Five strictly correlated electrons in a row of four Gaussian dots

On a continuous line, the density ρ is a sum of normalized peaks, with weights 1.9 for exp(−2x²), 1.1 for exp(−2(x − 3)²), 1 for exp(−0.25(x − 5)²) and 1 for exp(−(x − 7)²). Pairs at distance d repel with w = 1/d. V is the least mean repulsion of any plan, a joint distribution of the five positions with density ρ.

Bounds on the repulsion are rounded outwards (lower ones down, upper ones up), but the terms of a sum to the nearest. Gaps come from the printed numbers.

Let N(x) be the mean number to the left of x. For falling, convex w, Seidl's plan is optimal (Colombo, De Pascale and Di Marino): draw t uniformly from (0, 1), and put the electrons where N(x) = t, t + 1, t + 2, t + 3 and t + 4. It keeps the count in every interval as steady as whole numbers allow. Here the electrons' territories meet at x = 0.03, 2.25, 3.54 and 6.33.

To bound its energy, cut t into K equal slices. Since w is convex, a pair's mean repulsion in a slice is at least w at its mean distance (Jensen), and at most the chord of w there, drawn across all distances that the positions' ranges allow (w at the least, if they are unbounded). For K = 5, with the chords from unrounded positions:
t | ranges of the positions | mean positions | repulsion ≥ | ≤
0 to 0.2 | −∞ to −0.63, 0.03 to 0.17, 2.25 to 2.63, 3.54 to 3.96, 6.33 to 6.67 | −0.865, 0.100, 2.466, 3.730, 6.505 | 1.036 + 0.300 + 0.218 + 0.136 + 0.423 + 0.275 + 0.156 + 0.791 + 0.248 + 0.360 ≥ 3.94 | 4.60
0.2 to 0.4 | −0.63 to −0.40, 0.17 to 0.32, 2.63 to 2.87, 3.96 to 4.64, 6.67 to 6.97 | −0.506, 0.240, 2.753, 4.287, 6.819 | 1.340 + 0.307 + 0.209 + 0.137 + 0.398 + 0.247 + 0.152 + 0.652 + 0.246 + 0.395 ≥ 4.08 | 4.26
0.4 to 0.6 | −0.40 to −0.24, 0.32 to 0.50, 2.87 to 3.07, 4.64 to 5.33, 6.97 to 7.28 | −0.32, 0.40, 2.97, 4.99, 7.12 | 1.389 + 0.304 + 0.188 + 0.134 + 0.389 + 0.218 + 0.149 + 0.495 + 0.241 + 0.469 ≥ 3.97 | 4.12
0.6 to 0.8 | −0.24 to −0.10, 0.50 to 0.81, 3.07 to 3.29, 5.33 to 5.91, 7.28 to 7.67 | −0.17, 0.63, 3.18, 5.63, 7.46 | 1.250 + 0.299 + 0.172 + 0.131 + 0.392 + 0.200 + 0.146 + 0.408 + 0.234 + 0.546 ≥ 3.77 | 3.94
0.8 to 1 | −0.10 to 0.03, 0.81 to 2.25, 3.29 to 3.54, 5.91 to 6.33, 7.67 to ∞ | −0.03, 1.49, 3.41, 6.13, 8.08 | 0.658 + 0.291 + 0.162 + 0.123 + 0.521 + 0.216 + 0.152 + 0.368 + 0.214 + 0.513 ≥ 3.21 | 3.90

Averaging over the slices, with the last upper bound standing for V in gap/V:
K | V ≥ | V ≤ | gap/V | time
1 | 3.65 | no bound | – | 0.02 s
2 | 3.71 | 6.08 | 62% | 0.03 s
5 | 3.794 | 4.164 | 9.7% | 0.07 s
20 | 3.828 | 3.859 | 0.81% | 0.2 s
100 | 3.83069 | 3.83315 | 0.064% | 1 s
500 | 3.830882 | 3.831163 | 0.0073% | 5 s

The dual certificate is the Kantorovich potential u, whose slope at x is the leftward force from the other electrons when one is at x. With u(−∞) = 0, uncertified and from unrounded positions:
x | ρ | N(x) | the others | u′ | u
−1 | 0.21 | 0.043 | 0.1, 2.4, 3.6, 6.4 | 1.04 | 1.62
0 | 1.5 | 0.950 | 2.1, 3.5, 6.2, 8.2 | 0.36 | 3.23
1 | 0.21 | 1.859 | −0.1, 3.4, 6.0, 7.8 | −0.65 | 2.02
2 | 0.15 | 1.942 | 0.0, 3.5, 6.2, 8.2 | 0.30 | 1.91
3 | 0.98 | 2.529 | −0.3, 0.4, 5.1, 7.2 | 0.04 | 2.24
4 | 0.34 | 3.215 | −0.6, 0.2, 2.7, 6.7 | −0.53 | 1.89
5 | 0.29 | 3.502 | −0.3, 0.4, 3.0, 7.1 | −0.10 | 1.60
6 | 0.43 | 3.839 | −0.1, 0.9, 3.3, 7.8 | 0.11 | 1.63
7 | 0.67 | 4.421 | −0.4, 0.3, 2.9, 4.7 | −0.29 | 1.48
8 | 0.24 | 4.904 | 0.0, 1.5, 3.4, 6.1 | −0.38 | 1.11

Moving the peaks, with their shapes fixed (K = 200):
centres | V ≥ | V ≤
0, 1.5, 2.5, 3.5 | 6.3022 | 6.3039
0, 2.25, 3.75, 5.25 | 4.6571 | 4.6582
0, 4.5, 7.5, 10.5 | 2.96478 | 2.96572
0, 6, 10, 14 | 2.50533 | 2.50626